Pairing of 40 active protons in the orbits above ²⁰⁸Pb: quasi-spin bounds

Above a frozen core, the model keeps six levels (h9/2, f7/2, i13/2, f5/2, p3/2, p1/2) at ε = 0, 0.9, 1.6, 2.8, 3.1, 3.6 MeV, with room for Ω = 5, 4, 7, 3, 2, 1 time-reversed pairs. All 40 protons are paired (seniority 0). With p_j pairs in level j, and S₊ = Σ S_j₊ creating a pair in any state,
H = 1.8 p₂ + 3.2 p₃ + 5.6 p₄ + 6.2 p₅ + 7.2 p₆ − G S₊S₋, G = 0.8 MeV.
Bound the lowest energy E in this sector.

Bounds are rounded outwards (lower ones down, upper ones up), and the terms that go into them to the safe side. Gaps come from the printed numbers, unless stated otherwise.

The levels are quasi-spins 5/2, 2, 7/2, 3/2, 1, 1/2, with S_j₊S_j₋ = p_j(Ω_j − p_j + 1). The Fermi sea p = (5, 4, 7, 3, 1, 0) gives E ≤ 52.6 − 0.8·(5·1 + 4·1 + 7·1 + 3·1 + 1·2) = 35.8. The total quasi-spin is ≤ 11, so its Casimir gives S₊S₋ ≤ 20·3 = 60 and E ≥ 52.6 − 0.8·60 = 4.6. The state φ that attains 60 fills each level to 10/11, and has energy (10/11)·66 − 48 ≤ 12.00.

Cauchy–Schwarz. Here the hole ordering S₊S₋ = S₋S₊ + 18 does better. With weights w = 0.1915, 0.1676, 0.3166, 0.157, 0.1089, 0.0584 of sum 1, S₋S₊ ≤ Σ S_j₋S_j₊/w_j, so H ≥ Σ f_j(p_j) − 14.4 with convex f_j:
f₁ = −(0.8/0.1915)(p + 1)(5 − p), increments −12.53, −4.18, 4.18, 12.53, 20.89
f₂ = 1.8 p − (0.8/0.1676)(p + 1)(4 − p), increments −7.75, 1.80, 11.35, 20.89
f₃ = 3.2 p − (0.8/0.3166)(p + 1)(7 − p), increments −9.43, −4.38, 0.67, 5.73, 10.78, 15.83, 20.89
f₄ = 5.6 p − (0.8/0.157)(p + 1)(3 − p), increments 0.50, 10.70, 20.89
f₅ = 6.2 p − (0.8/0.1089)(p + 1)(2 − p), increments 6.20, 20.89
f₆ = 7.2 p − (0.8/0.0584)(p + 1)(1 − p), increments 20.90
The 20 smallest increments end at 20.89 (next: 20.89) and give p = (5, 3, 7, 3, 2, 0), so E ≥ 0 − 13.694 + 22.4 + 16.8 + 12.4 − 13.699 − 14.4 ≥ 9.80.

Hole pairs as bosons. The full levels have Σ 2ε_jΩ_j = 66, and S₊S₋ = S₋S₊ + 18. Since Ω_j − p_j ≥ S_j₋S_j₊/Ω_j, Cauchy–Schwarz shows that each of the 2 missing pairs takes away at most z, for any z > 7.2 with G Σ Ω_j/(z − 2ε_j) ≤ 1. At z = 20.89 that sum is 0.8·(5/20.89 + 4/19.09 + 7/17.69 + 3/15.29 + 2/14.69 + 1/13.69) < 1, so E ≥ 66 − 14.4 − 2·20.89 ≥ 9.82.

Schur complement. The state φ draws 20 of 22 places without replacement, so its energy variance is (20·2/21)·[307.44/22 − (66/22)²] ≤ 9.476. Orthogonal to φ the quasi-spin is ≤ 10, so S₊S₋ ≤ 19·2 and H ≥ 52.6 − 0.8·38 = 22.2. The lower root of (12 − E)(22.2 − E) = 9.476 gives E ≥ 11.142.

Barta. No off-diagonal element of H is positive, so E is at least the least local energy Hψ/ψ of any ψ > 0. With the amplitude Π x_j^p_j on each placement of the 20 pairs, Hψ/ψ = Σ 2ε_j p_j − G[20 + (Σ p_j/x_j)(Σ (Ω_j − p_j) x_j)]. For x = 1, 0.9138, 0.8468, 0.7319, 0.7032, 0.6555, the five lowest of the 20 fillings p and the highest are
(3, 4, 7, 3, 2, 1): 66 − 0.8·(20 + 24.11236·2) ≥ 11.4202
(5, 4, 7, 3, 0, 1): 53.6 − 0.8·(20 + 23.26822·1.4064) ≥ 11.4204
(5, 4, 7, 3, 1, 0): 52.6 − 0.8·(20 + 23.16474·1.3587) ≥ 11.4208
(5, 4, 5, 3, 2, 1): 59.6 − 0.8·(20 + 23.75053·1.6936) ≥ 11.4208
(5, 4, 7, 1, 2, 1): 54.8 − 0.8·(20 + 23.37975·1.4638) ≥ 11.4213
(4, 4, 7, 3, 2, 0): 58.8 − 0.8·(20 + 23.58681·1.6555) ≥ 11.5616
So E ≥ 11.4202.

The projected BCS state (S₁₊ + 0.91 S₂₊ + 0.85 S₃₊ + 0.73 S₄₊ + 0.7 S₅₊ + 0.66 S₆₊)²⁰|0⟩/20! has a squared norm of about 0.362, the t²⁰ coefficient of (1 + t)⁵ (1 + 0.8281 t)⁴ (1 + 0.7225 t)⁷ (1 + 0.5329 t)³ (1 + 0.49 t)² (1 + 0.4356 t). It has ⟨p⟩ ≈ 4.68, 3.69, 6.38, 2.65, 1.75, 0.858 and, from unrounded values, Σ 2ε_j⟨p_j⟩ ≤ 58.88797 and ⟨S₊S₋⟩ ≥ 59.29711, so E ≤ 58.88797 − 0.8·59.29711 ≤ 11.4503. Barta's least and greatest local energies Hψ/ψ for a converged ψ > 0 (20 components, 10 ms) give 11.4497 ≤ E ≤ 11.4498, with ⟨p⟩ ≈ 4.68, 3.69, 6.38, 2.65, 1.75, 0.857. That upper bound is a gain of 24.3502 MeV on the sea, of which this projected state misses 0.0021%.

The column G = 0.8 gives the gap from each lower bound above to 11.4498, as a share of that gain. The other two use their own gains, and retuned, unrounded bounds.
method | G = 0.2 | G = 0.8 | G = 3.2 | time
Casimir | 194% | 28% | 6.2% | <1 ms
Cauchy–Schwarz | 21% | 6.8% | 5.5% | 40 ms
bosons | 21% | 6.7% | 4.0% | 0.1 s
Schur | 101% | 1.3% | 0.012% | <1 ms
Barta | 4.8% | 0.12% | 0.0058% | 20 ms